Certified bond orders and charges of a six-site cluster with nine bonds in the attractive Hubbard model

The six sites have one orbital each, and the nine bonds are 1–2–3–4–5–6, 1–3, 1–5, 2–5 and 3–6. The Hamiltonian is H = −t Σ hᵢⱼ + U Σ nᵢ↑nᵢ↓, where hᵢⱼ = Σσ (c†ᵢσ cⱼσ + h.c.) hops along a bond. Here t = 1 and U = −4, so energies are in units of t.

Consider the lowest state of this finite lattice model with four electrons and total spin S = Sᶻ = 0, or the equal mixture if there are several. We bound its expectation values of 10 local operators X, such as h₁₂, n₄, n₃↑n₃↓ and S₁·S₂. A bond's order is ⟨hᵢⱼ⟩/2.

Bounds are rounded outwards (lower ones down, upper ones up, after a tiny safety margin that can shift even round values). Ratios and percentages come from the printed numbers.

The one-electron levels are −3.141, −0.485, 0 (twice), 1 and 2.626, so four free electrons close a shell below a gap of 0.485. A numerical eigenvector of spin 0 over 225 determinants shows that the lowest singlet has ⟨H⟩ ≤ −11.8842, against −11.3939 for the best determinant found, a correlation energy of 0.4903. So that singlet's ⟨X⟩ lies between the least and greatest values over all moments that obey its ceiling on ⟨H⟩, make ⟨A†B⟩ a positive semidefinite matrix, and have ⟨A†Z⟩ = 0 for Z = Σnᵢ − 4 and the total Sᶻ and S⁺. They are also invariant under spin rotations and the eight permutations of the sites that preserve H. A and B run over 1, cᵢσ, nᵢ, nᵢ↑nᵢ↓, cᵢ↑cᵢ↓ and the spins Sᵢ and the families below, together with adjoints, spin-rotated images and i ↔ j.

level | added | moments | ⟨H⟩ ≥ | room under the ceiling | room/correlation energy | seconds for all X
1 | nᵢ↓cᵢ↑ on the 6 sites | 60 | −12.4586 | 0.5744 | 117% | 0.9
2 | c†ⱼ↓cᵢ↑cᵢ↓ on the 9 bonds; nᵢcⱼ↑ on the 9 bonds; c†c and cc on all 15 pairs (the D, Q and G conditions) | 235 | −11.9199 | 0.0357 | 7.3% | 4.4
3 | c†ₖ↓cᵢ↑cᵢ↓ on the 6 pairs i, k two bonds apart; nᵢcₖ↑ on the 6 pairs i, k two bonds apart; Sᶻᵢcⱼ↑ + S⁻ᵢcⱼ↓ on the 9 bonds; the spin-½ parts of c†cc, one factor per site, on the 16 connected triples | 533 | −11.8844 | 0.0002 | 0.041% | 40
4 | stationarity conditions, ⟨[H, A†B]⟩ = 0, true of any eigenstate, for A and B of the form cᵢ↑ or nᵢ↓cᵢ↑ | 533 | −11.8844 | 0.0002 | 0.041% | 42

Each end of each interval on ⟨X⟩ has its own verified certificate.

X | free electrons | level 1 | level 2 | level 3 | level 4 | symmetry-averaged trial state
h₁₂ | 1.677 | [0.05, 1.72] | [0.79, 1.32] | [1.0461, 1.0762] | [1.0509, 1.0713] | 1.0612
h₁₃ | 0.585 | [0.29, 0.94] | [0.551, 0.739] | [0.6463, 0.6568] | [0.6502, 0.6529] | 0.6515
h₃₄ | 0.808 | [0.25, 0.92] | [0.478, 0.666] | [0.5690, 0.5796] | [0.5732, 0.5754] | 0.5743
h₁₂ − h₃₄ | 0.869 | [−0.68, 1.16] | [0.20, 0.75] | [0.4711, 0.5026] | [0.4769, 0.4968] | 0.4869
n₃ | 0.469 | [0.20, 1.61] | [0.39, 1.00] | [0.632, 0.670] | [0.633, 0.669] | 0.651
n₄ | 0.692 | [0.05, 1.26] | [0.44, 0.89] | [0.6693, 0.6956] | [0.6707, 0.6941] | 0.6825
n₃↑n₃↓ | 0.055 | [0.00, 0.73] | [0.09, 0.41] | [0.2161, 0.2348] | [0.2165, 0.2344] | 0.2254
n₄↑n₄↓ | 0.120 | [−0.01, 0.59] | [0.17, 0.40] | [0.2820, 0.2951] | [0.2829, 0.2942] | 0.2886
S₁·S₂ | −0.264 | [−0.34, 0.34] | [−0.118, −0.041] | [−0.0797, −0.0754] | [−0.0785, −0.0765] | −0.0775
S₃·S₄ | −0.061 | [−0.21, 0.09] | [−0.041, −0.020] | [−0.0296, −0.0284] | [−0.0292, −0.0289] | −0.0290

Level 2 proves that ⟨h₁₂⟩ > ⟨h₃₄⟩, that the interaction raises ⟨n₃↑n₃↓⟩ and that the interaction raises ⟨S₁·S₂⟩. Subtracting level 4's intervals of h₁₂ and h₃₄ would give [0.4755, 0.4981], 1.14 times as wide as bounding the difference itself.

A worse trial state raises the ceiling. At level 3 the interval for h₃₄ then grows like this:

ceiling raised by | room | interval | width/√room
0 | 0.0002 | [0.5690, 0.5796] | 0.75
0.0001 | 0.0003 | [0.5670, 0.5816] | 0.84
0.0003 | 0.0005 | [0.5642, 0.5844] | 0.90
0.002 | 0.0022 | [0.5513, 0.5971] | 0.98

From the first row to the third, the width goes as the room to the power 0.70.